Anticommuting sets for a cluster–Ising model on a wheel with five spokes

Each site has a spin ½ with Pauli matrices X, Y, Z, and a string is a product of these. Enclose the lowest eigenvalue E₀ of
  (a) H = −2X₁Z₂Z₅Z₆ − 3Z₁X₂Z₃Z₆ − 2Z₂X₃Z₄Z₆ − 2Z₃X₄Z₅Z₆ − 2Z₁Z₄X₅Z₆ − Z₁Z₂Z₃Z₄Z₅X₆ − X₁X₂ − 2X₁X₅ − X₁X₆ − X₂X₃ − X₂X₆ − 2X₃X₄ − X₃X₆ − 2X₄X₅ − X₄X₆ − X₅X₆
  (b) H = −4X₁Z₂Z₅Z₆ − 4Z₁X₂Z₃Z₆ − 4Z₂X₃Z₄Z₆ − 4Z₃X₄Z₅Z₆ − 4Z₁Z₄X₅Z₆ − 4Z₁Z₂Z₃Z₄Z₅X₆ − Z₁Z₂ − Z₁Z₅ − 4Z₁Z₆ − 3Z₂Z₃ − 3Z₂Z₆ − 3Z₃Z₄ − 3Z₃Z₆ − Z₄Z₅ − 3Z₄Z₆ − 4Z₅Z₆

Bounds are rounded outwards (lower ones down, upper ones up). Percentages come from the rounded numbers as printed.

(a) Giving each term its own lowest eigenvalue, E₀ ≥ −25. These terms anticommute:
  X₁Z₂Z₅Z₆ with X₁X₂, X₁X₅, X₁X₆, X₂X₃, X₃X₆, X₄X₅, X₄X₆
  Z₁X₂Z₃Z₆ with X₁X₂, X₁X₅, X₂X₃, X₂X₆, X₃X₄, X₄X₆, X₅X₆
  Z₂X₃Z₄Z₆ with X₁X₂, X₁X₆, X₂X₃, X₃X₄, X₃X₆, X₄X₅, X₅X₆
  Z₃X₄Z₅Z₆ with X₁X₅, X₁X₆, X₂X₃, X₂X₆, X₃X₄, X₄X₅, X₄X₆
  Z₁Z₄X₅Z₆ with X₁X₂, X₁X₅, X₂X₆, X₃X₄, X₃X₆, X₄X₅, X₅X₆
  Z₁Z₂Z₃Z₄Z₅X₆ with X₁X₆, X₂X₆, X₃X₆, X₄X₆, X₅X₆
A sum Σ aP of mutually anticommuting strings squares to Σ a², so it is at least −√(Σ a²). Splitting the terms into such groups,
  −2X₃X₄ − 3Z₁X₂Z₃Z₆ ≥ −√(4 + 9) = −√13
  −2X₁X₅ − 2X₁Z₂Z₅Z₆ ≥ −√(4 + 4) = −2√2
  −2X₄X₅ − 2Z₃X₄Z₅Z₆ ≥ −√(4 + 4) = −2√2
  −X₂X₆ − 2Z₁Z₄X₅Z₆ ≥ −√(1 + 4) = −√5
  −X₃X₆ − 2Z₂X₃Z₄Z₆ ≥ −√(1 + 4) = −√5
  −X₄X₆ − Z₁Z₂Z₃Z₄Z₅X₆ ≥ −√(1 + 1) = −√2
  −X₁X₂ − X₂X₃ − X₁X₆ − X₅X₆ ≥ −4 (term by term)
and E₀ ≥ −4 − 5√2 − 2√5 − √13 ≥ −19.1488.

Putting a = ⟨P⟩ gives Σ⟨P⟩² ≤ 1 on any such set. These inequalities can be added with weights, even where the sets overlap. The weighted sets
  3 × {Z₁Z₂Z₃Z₄Z₅X₆, X₁X₆}
  1 × {Z₁X₂Z₃Z₆, X₁X₂}
  3 × {Z₁X₂Z₃Z₆, X₂X₆}
  3 × {Z₁X₂Z₃Z₆, X₄X₆}
  3 × {Z₁X₂Z₃Z₆, X₅X₆}
  6 × {Z₂X₃Z₄Z₆, X₄X₅}
  2 × {Z₁Z₄X₅Z₆, X₃X₄}
  4 × {Z₁Z₄X₅Z₆, X₁X₅}
  2 × {X₁Z₂Z₅Z₆, X₁X₂}
  2 × {X₁Z₂Z₅Z₆, X₁X₅}
  3 × {X₁Z₂Z₅Z₆, X₃X₆}
  3 × {Z₃X₄Z₅Z₆, X₂X₃}
  3 × {Z₃X₄Z₅Z₆, X₃X₄}
add up to 7⟨X₁Z₂Z₅Z₆⟩² + 10⟨Z₁X₂Z₃Z₆⟩² + 6⟨Z₂X₃Z₄Z₆⟩² + 6⟨Z₃X₄Z₅Z₆⟩² + 6⟨Z₁Z₄X₅Z₆⟩² + 3⟨Z₁Z₂Z₃Z₄Z₅X₆⟩² + 3⟨X₁X₂⟩² + 6⟨X₁X₅⟩² + 3⟨X₁X₆⟩² + 3⟨X₂X₃⟩² + 3⟨X₂X₆⟩² + 5⟨X₃X₄⟩² + 3⟨X₃X₆⟩² + 6⟨X₄X₅⟩² + 3⟨X₄X₆⟩² + 3⟨X₅X₆⟩² ≤ 38. By Cauchy–Schwarz, with each squared coupling divided by its coefficient in that sum,
  ⟨H⟩² ≤ 38·(4/7 + 9/10 + 4/6 + 4/6 + 4/6 + 1/3 + 1/3 + 4/6 + 1/3 + 1/3 + 1/3 + 4/5 + 1/3 + 4/6 + 1/3 + 1/3) = 11001/35,
so E₀ ≥ −17.7290.

For an upper bound, start from the uniform mixture with X₃X₄ = X₁X₅ = X₄X₅ = X₂X₆ = X₅X₆ = 1. With c = cos θ and s = sin θ, U = exp(iθG/2) has U†PU = cP + i·sPG if P anticommutes with G. Apply U in turn for
  G = Z₁X₂Y₃X₄Z₆, c₁ = 24/25, s₁ = 7/25
  G = Z₂X₃Y₄X₅Z₆, c₂ = 40/41, s₂ = 9/41
  G = X₁Z₂X₄Y₅Z₆, c₃ = 40/41, s₃ = 9/41
  G = Z₃Y₅Z₆, c₄ = 40/41, s₄ = 9/41
Only products of the fixed strings have nonzero means in the starting state, so ⟨X₁Z₂Z₅Z₆⟩ = c₂s₃c₄ = 14400/68921, ⟨Z₁X₂Z₃Z₆⟩ = s₁ = 7/25, ⟨Z₂X₃Z₄Z₆⟩ = s₂c₃c₄ = 14400/68921, ⟨Z₃X₄Z₅Z₆⟩ = c₂c₃s₄ = 14400/68921, ⟨Z₁Z₄X₅Z₆⟩ = ⟨Z₁Z₂Z₃Z₄Z₅X₆⟩ = 0, ⟨X₁X₂⟩ = c₁c₂c₃ = 1536/1681, ⟨X₁X₅⟩ = ⟨X₄X₆⟩ = c₁c₃c₄ = 1536/1681, ⟨X₁X₆⟩ = ⟨X₄X₅⟩ = c₂c₃c₄ = 64000/68921, ⟨X₂X₃⟩ = c₁c₂c₃c₄ = 61440/68921, ⟨X₂X₆⟩ = c₁c₄ = 192/205, ⟨X₃X₄⟩ = c₁c₂c₄ = 1536/1681, ⟨X₃X₆⟩ = c₂c₃ = 1600/1681, ⟨X₅X₆⟩ = c₁c₂ = 192/205. This gives ⟨H⟩ = −2·(14400/68921) − 3·(7/25) − 2·(14400/68921) − 2·(14400/68921) − 1536/1681 − 2·(1536/1681) − 64000/68921 − 61440/68921 − 192/205 − 2·(1536/1681) − 1600/1681 − 2·(64000/68921) − 1536/1681 − 192/205 ≤ −14.0782.

Hence −17.7290 ≤ E₀ ≤ −14.0782, a gap of 26% of the trial energy's depth below the spectrum's mean (at 0). Numerically (uncertified) E₀ ≈ −14.8367, so the lower bound has 79% of the slack. In the numerical ground state the sets have Σ⟨P⟩² ≈ 0.73, 0.76, 0.78, 0.78, 0.78, 0.76, 0.72, 0.72, 0.69, 0.73, 0.74, 0.68, 0.72. Equality in the bound would need, among other things, ⟨Z₃X₄Z₅Z₆⟩ ≈ 0.71, ⟨Z₁Z₄X₅Z₆⟩ ≈ 0.71 and ⟨Z₂X₃Z₄Z₆⟩ ≈ 0.71, where that state has 0.41, 0.41 and 0.42.

(b) Term by term, E₀ ≥ −50. These terms anticommute:
  X₁Z₂Z₅Z₆ with Z₁Z₂, Z₁Z₅, Z₁Z₆
  Z₁X₂Z₃Z₆ with Z₁Z₂, Z₂Z₃, Z₂Z₆
  Z₂X₃Z₄Z₆ with Z₂Z₃, Z₃Z₄, Z₃Z₆
  Z₃X₄Z₅Z₆ with Z₃Z₄, Z₄Z₅, Z₄Z₆
  Z₁Z₄X₅Z₆ with Z₁Z₅, Z₄Z₅, Z₅Z₆
  Z₁Z₂Z₃Z₄Z₅X₆ with Z₁Z₆, Z₂Z₆, Z₃Z₆, Z₄Z₆, Z₅Z₆
Grouping the terms,
  −3Z₃Z₄ − 4Z₃X₄Z₅Z₆ ≥ −√(9 + 16) = −5
  −4Z₁Z₂Z₃Z₄Z₅X₆ − 3Z₄Z₆ ≥ −√(16 + 9) = −5
  −4Z₁Z₆ − 4X₁Z₂Z₅Z₆ ≥ −√(16 + 16) = −4√2
  −3Z₂Z₆ − 4Z₁X₂Z₃Z₆ ≥ −√(9 + 16) = −5
  −3Z₃Z₆ − 4Z₂X₃Z₄Z₆ ≥ −√(9 + 16) = −5
  −4Z₁Z₄X₅Z₆ − 4Z₅Z₆ ≥ −√(16 + 16) = −4√2
  −Z₁Z₂ − 3Z₂Z₃ − Z₁Z₅ − Z₄Z₅ ≥ −6 (term by term)
and E₀ ≥ −26 − 8√2 ≥ −37.3138.

The weighted sets
  2 × {Z₁Z₂Z₃Z₄Z₅X₆, Z₁Z₆}
  2 × {Z₁Z₂Z₃Z₄Z₅X₆, Z₂Z₆}
  1 × {Z₁Z₂Z₃Z₄Z₅X₆, Z₃Z₆}
  3 × {Z₁X₂Z₃Z₆, Z₂Z₃}
  1 × {Z₁X₂Z₃Z₆, Z₂Z₆}
  2 × {Z₂X₃Z₄Z₆, Z₃Z₄}
  2 × {Z₂X₃Z₄Z₆, Z₃Z₆}
  4 × {Z₁Z₄X₅Z₆, Z₅Z₆}
  1 × {X₁Z₂Z₅Z₆, Z₁Z₂}
  1 × {X₁Z₂Z₅Z₆, Z₁Z₅}
  2 × {X₁Z₂Z₅Z₆, Z₁Z₆}
  1 × {Z₃X₄Z₅Z₆, Z₃Z₄}
  1 × {Z₃X₄Z₅Z₆, Z₄Z₅}
  3 × {Z₃X₄Z₅Z₆, Z₄Z₆}
add up to 4⟨X₁Z₂Z₅Z₆⟩² + 4⟨Z₁X₂Z₃Z₆⟩² + 4⟨Z₂X₃Z₄Z₆⟩² + 5⟨Z₃X₄Z₅Z₆⟩² + 4⟨Z₁Z₄X₅Z₆⟩² + 5⟨Z₁Z₂Z₃Z₄Z₅X₆⟩² + ⟨Z₁Z₂⟩² + ⟨Z₁Z₅⟩² + 4⟨Z₁Z₆⟩² + 3⟨Z₂Z₃⟩² + 3⟨Z₂Z₆⟩² + 3⟨Z₃Z₄⟩² + 3⟨Z₃Z₆⟩² + ⟨Z₄Z₅⟩² + 3⟨Z₄Z₆⟩² + 4⟨Z₅Z₆⟩² ≤ 26. By Cauchy–Schwarz,
  ⟨H⟩² ≤ 26·(16/4 + 16/4 + 16/4 + 16/5 + 16/4 + 16/5 + 1 + 1 + 16/4 + 9/3 + 9/3 + 9/3 + 9/3 + 1 + 9/3 + 16/4) = 6292/5,
so E₀ ≥ −22√65/5 ≥ −35.4740.

For an upper bound, start from the uniform mixture with Z₂Z₃ = Z₃Z₄ = Z₁Z₆ = Z₂Z₆ = Z₅Z₆ = 1. Apply U in turn for
  G = Z₁Z₄Y₅, c₁ = 4/5, s₁ = −3/5
  G = Y₁Z₂Z₅, c₂ = 4/5, s₂ = −3/5
  G = Z₁Y₂Z₆, c₃ = 15/17, s₃ = −8/17
  G = Y₄Z₅Z₆, c₄ = 15/17, s₄ = −8/17
Then ⟨X₁Z₂Z₅Z₆⟩ = −s₂ = 3/5, ⟨Z₁X₂Z₃Z₆⟩ = −s₃ = 8/17, ⟨Z₂X₃Z₄Z₆⟩ = ⟨Z₁Z₂Z₃Z₄Z₅X₆⟩ = 0, ⟨Z₃X₄Z₅Z₆⟩ = −s₄ = 8/17, ⟨Z₁Z₄X₅Z₆⟩ = −s₁ = 3/5, ⟨Z₁Z₂⟩ = c₂c₃ = 12/17, ⟨Z₁Z₅⟩ = c₁c₂ = 16/25, ⟨Z₁Z₆⟩ = c₂ = 4/5, ⟨Z₂Z₃⟩ = ⟨Z₂Z₆⟩ = c₃ = 15/17, ⟨Z₃Z₄⟩ = ⟨Z₄Z₆⟩ = c₄ = 15/17, ⟨Z₃Z₆⟩ = 1, ⟨Z₄Z₅⟩ = c₁c₄ = 12/17, ⟨Z₅Z₆⟩ = c₁ = 4/5. This gives ⟨H⟩ = −4·(3/5) − 4·(8/17) − 4·(8/17) − 4·(3/5) − 12/17 − 16/25 − 4·(4/5) − 3·(15/17) − 3·(15/17) − 3·(15/17) − 3 − 12/17 − 3·(15/17) − 4·(4/5) ≤ −30.6047.

Hence −35.4740 ≤ E₀ ≤ −30.6047, a gap of 16% of the trial energy's depth below the spectrum's mean (at 0). Numerically E₀ ≈ −32.5188, so the lower bound has 61% of the slack. In the ground state the sets have Σ⟨P⟩² ≈ 0.67, 0.71, 0.77, 0.87, 0.93, 0.79, 0.91, 0.96, 0.82, 0.79, 0.96, 0.87, 0.76, 0.93. Equality in the bound would need, among other things, ⟨Z₁Z₂Z₃Z₄Z₅X₆⟩ ≈ 0.59, ⟨Z₂X₃Z₄Z₆⟩ ≈ 0.73 and ⟨Z₁X₂Z₃Z₆⟩ ≈ 0.73, where that state has 0.37, 0.53 and 0.60.